Random isotopes in a harmonic breathing kagome lattice: the zero-point energy

Atoms of mass 1 on the infinite breathing kagome lattice (up and down triangles share corners) have one displacement x each. A site has 2 up bonds and 2 down bonds. A bond costs ½K(x_i − x_j)², with K = 1 (up) and 2 (down). Independently, with probability 2/3, each atom has its mass multiplied by 1/2.
Bound the quantum ground-state energy per atom, e, with ħ = 1.

Bounds and ranges, including those in percent, are rounded outwards (lower ends down, upper ends up). Gaps and other percentages come from the printed bounds.

Let ξ = 1 or 2 be the factor on an atom's inverse mass, so that ξ_k = ⟨ξᵏ⟩ = 5/3, 3, 17/3, 11, 65/3. With D the force-constant matrix in mass-weighted coordinates, e = ½ tr √D per atom. This is 1.15934 to 1.15938 if every ξ = 1, and 1.63956 to 1.63961 if every ξ = 2. It is jointly concave in the ξ's and, as a trace norm, jointly convex in their square roots. By Jensen's inequality, the uniform crystal with ξ = 5/3 gives e ≤ 1.4968, and that with ξ = 1.628 ≤ ⟨√ξ⟩² gives e ≥ 1.4792. The latter is also the energy of two pure domains, up to rounding.

At most μ₀ = 1 mode per atom can have ω > 0. The moments μ_k = tr Dᵏ per atom are sums over closed walks on the atoms. Staying has the weight 6/m, and stepping along a bond −K/m. Using one atom j times brings a factor ξ_j:
μ₁ = 6ξ₁ = 10
μ₂ = 36ξ₂ + 10ξ₁² = 1222/9
μ₃ = 216ξ₃ + 180ξ₁ξ₂ − 18ξ₁³ = 6122/3
μ₄ = 1296ξ₄ + 1440ξ₁ξ₃ + 754ξ₂² − 300ξ₁²ξ₂ = 32142
μ₅ = 7776ξ₅ + 10800ξ₁ξ₄ + 11820ξ₂ξ₃ − 1260ξ₁²ξ₃ − 1590ξ₁ξ₂² − 240ξ₁³ξ₂ = 1561210/3

Now 2e sums ω over the modes, and μ_k sums ω²ᵏ. By Hölder's inequality, e ≤ ½√(μ₀μ₁) ≤ 1.5812 and e ≥ ½√(μ₁³/μ₂) ≥ 1.3569. Polynomials that are nonnegative for ω ≥ 0 and have no odd power beyond ω, summed over the modes, do better:
(ω − 2)²(ω − 4)²(ω² + 12ω + 44) = ω⁶ − 48ω⁴ + 1200ω² − 3456ω + 2816 ≥ 0, so 6912e ≤ 2816μ₀ + 1200μ₁ − 48μ₂ + μ₃, or e ≤ 1.4959.
ω(ω − 3)²(ω − 4)²(61ω³ + 854ω² + 4309ω + 8232) = 61ω⁸ − 3194ω⁶ + 64621ω⁴ − 762480ω² + 1185408ω ≥ 0, so 2370816e ≥ 762480μ₁ − 64621μ₂ + 3194μ₃ − 61μ₄, or e ≥ 1.4374.

Such polynomials with n double roots need the moments up to μ_2n, and the best roots are Gauss nodes. The moments are exact, from an expansion in the fluctuations of ξ with the listed number of terms.
n | μ_2n/μ_(2n−1) | terms | e ≥ | e ≤ | gap/upper bound | seconds from n − 1 to n
2 | 15.8 | 172 | 1.4440 | 1.4955 | 3.4% | 0.003
3 | 16.5 | 926 | 1.4681 | 1.4857 | 1.2% | 0.006
4 | 16.9 | 4646 | 1.4744 | 1.4832 | 0.59% | 0.02
5 | 17.1 | 22726 | 1.4770 | 1.4820 | 0.34% | 0.07
6 | 17.3 | 108972 | 1.47863 | 1.48154 | 0.20% | 0.4
8 | 17.5 | 2363292 | 1.47979 | 1.48113 | 0.090% | 13
In all, 1.47979 ≤ e ≤ 1.48113.

The random mixture lies 0.01% to 0.12% above two pure domains, so zero-point motion strictly favours demixing. At other probabilities, with n = 7 or the domains for the lower bound:
probability | μ₁ | μ₂ | e ≥ | e ≤ | excess over domains
0.1 | 6.6 | 58.9 | 1.20736 (domains) | 1.20845 | at most 0.091%
0.25 | 7.5 | 78.625 | 1.27939 (domains) | 1.28105 | at most 0.13%
0.5 | 9 | 112.5 | 1.39945 (domains) | 1.40145 | at most 0.15%
0.75 | 10.5 | 147.625 | 1.51950 (domains) | 1.52108 | at most 0.11%
0.9 | 11.4 | 169.3 | 1.59153 (domains) | 1.59247 | at most 0.059%